Frustrated O(2) quantum rotors on the hyperkagome lattice

Each site of the infinite hyperkagome lattice (corner-sharing triangles in three dimensions) has a unit vector n with 2 components, whose squared angular momentum L² has levels l². A site has 4 neighbours.
H = ½ Σ L_i² + (1/3) Σ_⟨ij⟩ n_i·n_j.
Bound the ground-state energy per site, e.

Bounds are rounded outwards (lower ones down, upper ones up). Gaps come from the printed bounds.

Write the coupling as −(2/3)n·γn, where the matrix γ has −1/4 on bonds. Since (Σ n)² ≥ 0 on each triangle, −1 ≤ γ ≤ 1/2, and dropping L² gives e ≥ −1/3. Next give each bond the share |γ_ij| of its ends' kinetic energy. Its ground state is rotation invariant, and there it is |γ_ij| times the pendulum L² − (4/3) cos θ, with cos θ = −n_i·n_j, which is tridiagonal on the zonal harmonics C_l, since cos θ C_l = ½(C_(l+1) + C_|l−1|). Its off-diagonal entries are negative, so putting any positive numbers in place of the C_l bounds it by the least ratio of a row's value to its C_l. Successive ratios C_l/C_(l−1) = 0.446, 0.147, 0.0747, 1, 1, … give at least −0.5948. The shares add up to ½ per site, so e ≥ −0.298.

Completing a square gives L_i² ≥ div F_i − F_i² for any tangent field F_i. For a matrix B = b(γ), let F_i be the part of (Bn)_i tangent to the sphere, and s = n_i·(Bn)_i. Then L_i² ≥ B_ii − s + s² − (Bn)_i², and s² − s ≥ −1/4. What is left of H is a quadratic form in unit vectors, which its extreme eigenvalue bounds, so
e ≥ ½ tr b − 1/8 − ½ max(b² + (4/3)γ),
with the trace taken per site and the maximum over −1 ≤ γ ≤ 1/2. Closed walks give tr γ² = 4/4² = 1/4, tr γ³ = −4/4³ = −1/16, tr γ⁴ = 28/4⁴, tr γ⁵ = −60/4⁵ and tr γ⁶ = 260/4⁶, while tr γ = 0.
b = 0.738 − 0.725γ has tr b = 0.738 and b² + (4/3)γ = 0.544644 + (7897/30000)γ + 0.525625γ² ≤ 0.8077, so e ≥ −0.160.
b = 0.837 − 0.882γ − 0.325γ² has tr b = 0.75575 and b² + (4/3)γ = 0.700569 − (107351/750000)γ + 0.233874γ² + 0.5733γ³ + 0.105625γ⁴ ≤ 0.7658, so e ≥ −0.131.
b = 0.861 − 0.834γ − 0.473γ² − 0.223γ³ has tr b ≈ 0.75669 and b² + (4/3)γ = 0.741321 − (77111/750000)γ − 0.11895γ² + 0.404958γ³ + 0.595693γ⁴ + 0.210958γ⁵ + 0.049729γ⁶ ≤ 0.7554, so e ≥ −0.125.
The spherical model's b = √(2/3 + 0.073 − (4/3)γ) has tr b ≥ 0.7498 by Gauss quadrature, so e ≥ −0.120.

From above, independent rotors with |ψ|² = exp(κ cos θ), about axes that sum to zero on each triangle, have ⟨cos θ⟩ = m(κ) = I₁(κ)/I₀(κ) and energy (1/8)κm − (1/3)m². At κ = 1.1, m = 0.4807 and e ≤ −0.010. Let |ψ|² be the distribution of the directions of Gaussian vectors, each component with covariance R = (2/3 + 0.29 − (4/3)γ)^(−1/2). Their correlation ρ ≤ −0.1754 across bonds gives ⟨n_i·n_j⟩ = (π/4)ρ ₂F₁(½, ½; 2; ρ²) ≤ −0.1382. The kinetic energy is ⅛ of the Fisher information under rotations, which forgetting the lengths can't raise. So it is at most ¼(R_ii (R⁻¹)_ii − 1) ≤ 0.03974, and e ≤ 0.03974 − 2/3 × 0.1382 ≤ −0.052.

The table collects the lower bounds, by the degree of b. Gaps to −0.052 are relative to the best trial state's |e|, 0.052.
method | e ≥ | gap | seconds
single bonds | −0.298 | 473% | –
degree 1 | −0.160 | 208% | 0.005
degree 2 | −0.131 | 152% | 0.01
degree 3 | −0.125 | 140% | 0.01
degree 5 | −0.121 | 133% | 0.02
degree 8 | −0.120 | 131% | 0.07
square root | −0.120 | 131% | 0.1
So −0.120 ≤ e ≤ −0.052. Second-order perturbation theory gives −(2 × 1/9)/2 ≈ −0.111, which isn't excluded.

With the coupling scaled, and the better lower bound's gap relative to the size of the upper bound:
factor | e ≥ (bonds) | e ≥ (square root) | e ≤ | state | gap
1/8 | −0.00687 | −0.00319 | −0.00103 | Gaussian | 210%
1/4 | −0.0268 | −0.0117 | −0.0040 | Gaussian | 193%
1/2 | −0.0957 | −0.0395 | −0.0149 | Gaussian | 165%
2 | −0.791 | −0.327 | −0.166 | Gaussian | 97%
4 | −1.884 | −0.812 | −0.576 | product | 41%
16 | −9.07 | −4.19 | −3.76 | product | 11%